A one-dimensional cluster A₂BC with contact forces

The real line holds two bosons A of mass 2, one particle B of mass 1 and one particle C of mass 1. H = Σpᵢ²/2mᵢ + Σgᵢⱼδ(xᵢ − xⱼ) over six pairs (ħ = 1), where g(AA) = −1, g(AB) = −1, g(AC) = −3 and g(BC) = −4. Is A₂BC stable, and where is the bottom E of its spectrum?

Decimal bounds, including those on the margin of stability, are rounded outwards (lower ones down, upper ones up). Percentages come from the printed bounds.

A pair of reduced mass μ has the cusp exp(−κ|x|), with κ = −μg: κ(AA) = 1 × 1 = 1, κ(AB) = 1 × 2/3 = 2/3, κ(AC) = 3 × 2/3 = 2 and κ(BC) = 4 × 1/2 = 2. So A₂ is bound at −½ × 1 × 1 = −1/2, AB is bound at −½ × 2/3 × 1 = −1/3, AC is bound at −½ × 2 × 3 = −3 and BC is bound at −½ × 2 × 4 = −4.

Hall–Post: the internal kinetic energy is the sum of the pairs' relative ones with weights (mᵢ + mⱼ)/6, and each weight divides that pair's energy. That gives E ≥ −(1/2)/(2/3) − 2 × (1/3)/(1/2) − 2 × 3/(1/2) − 4/(1/3) = −313/12 ≥ −26.0834.

Barta: E is at least the least Hψ/ψ of any positive ψ. The product ψ of the six cusps cancels every δ, and decays in each gap at the rate a = Σκ of the pairs spanning it. With vᵢ = −∂ᵢ ln ψ/mᵢ, the six orderings up to reflection have
ordering | a | v | Hψ/ψ = −Σ½mv² | probability
AABC | 11/3, 16/3, 6 | −11/6, −5/6, −2/3, 6 | −121/36 − 25/36 − 2/9 − 18 = −401/18 | 0.1248
AACB | 11/3, 16/3, 10/3 | −11/6, −5/6, 2, 10/3 | −121/36 − 25/36 − 2 − 50/9 = −209/18 | 0.2247
ABAC | 11/3, 17/3, 6 | −11/6, −2, −1/6, 6 | −121/36 − 2 − 1/36 − 18 = −421/18 | 0.1175
ABCA | 11/3, 17/3, 11/3 | −11/6, −2, 2, 11/6 | −121/36 − 2 − 2 − 121/36 = −193/18 | 0.1923
ACAB | 11/3, 17/3, 10/3 | −11/6, −2, 7/6, 10/3 | −121/36 − 2 − 49/36 − 50/9 = −221/18 | 0.2115
BAAC | 10/3, 17/3, 6 | −10/3, −7/6, −1/6, 6 | −50/9 − 49/36 − 1/36 − 18 = −449/18 | 0.1292
The least value, in BAAC, proves E ≥ −449/18 ≥ −24.9445. The probabilities go as 1/Πa, and averaging with their unrounded values gives E ≤ −16.0197.

The v need not be a gradient. Squaring ∂ᵢ + mᵢvᵢ proves E ≥ −max Σ½mv² whenever the separation speeds of two neighbours, before and after their exchange, add up to at least −2g: 2 for AA, 2 for AB, 6 for AC and 8 for BC. The optimum rounds to this, with v reversed and negated in mirror images.
ordering | v | Σ½mv²
AABC | −1.7, −0.7, −0.35, 5.17 | 16.8057
AACB | −2.07, −1.07, 1.9, 4.38 | 16.827
ABAC | −1.78, −1.58, 0.07, 4.98 | 16.8217
ABCA | −2.32, −2.39, 1.61, 2.7 | 16.8245
ACAB | −2.61, −1.49, 1.54, 3.61 | 16.8098
BAAC | −2.81, −1.01, −0.01, 4.87 | 16.8267
In BAAC, for instance, BA has 1.8 + 0.2 = 2 with ABAC, AA has 2 × 1 = 2 and AC has 4.88 + 1.12 = 6 with BACA. Hence E ≥ −16.827.

For an upper bound, let the rate in a gap depend freely on the two groups that it separates: a = 4.2 for A–ABC, 3.6 for B–A₂C, 5.4 for C–A₂B, 5.6 for A₂–BC and 6 for AB–AC.
ordering | probability | v | Σ½mv² | contacts Σga
AABC | 0.1404 | −2.1, −0.7, 0.2, 5.4 | 19.50 | −4.2 − 5.6 − 21.6 = −31.4
AACB | 0.2106 | −2.1, −0.7, 2, 3.6 | 13.38 | −4.2 − 16.8 − 14.4 = −35.4
ABAC | 0.1310 | −2.1, −1.8, 0.3, 5.4 | 20.70 | −4.2 − 6 − 16.2 = −26.4
ABCA | 0.1685 | −2.1, −1.8, 1.8, 2.1 | 12.06 | −4.2 − 24 − 12.6 = −40.8
ACAB | 0.1966 | −2.1, −1.8, 1.2, 3.6 | 13.95 | −12.6 − 18 − 3.6 = −34.2
BAAC | 0.1529 | −3.6, −1.2, 0.3, 5.4 | 22.59 | −3.6 − 6 − 16.2 = −25.8
The unrounded entries give E ≤ −16.3689, and sums of 3, 8 and 24 such functions, with identical particles told apart and then symmetrized, give −16.4088, −16.4937 and −16.5186 (0.94 s).

Against E ≤ −16.5186, relative gaps are 58% for Hall–Post, 51% for Barta and 1.8% for the unrounded v, whose bound is −16.8194 (10 ms). Uncertified, the optimum's multipliers (and the trial state) give probability 0.188 (0.202) to AACB, 0.176 (0.191) to ACAB and 0.189 (0.168) to BAAC, the trial state's three likeliest orderings, while ⟨δ⟩ is 2.24 (2.35) for AA, 1.94 (2.02) for AB, 2.85 (2.75) for AC and 2.61 (2.54) for BC.

The same bound on the fragments gives thresholds of at least −9.0621 for A + ABC, at least −8.4162 for B + A₂C, −9/2 for A₂ + BC, −10/3 for AB + AC and at least −1.5496 for C + A₂B. So A₂BC is stable, by at least 7.4565, or about 45% of |E|.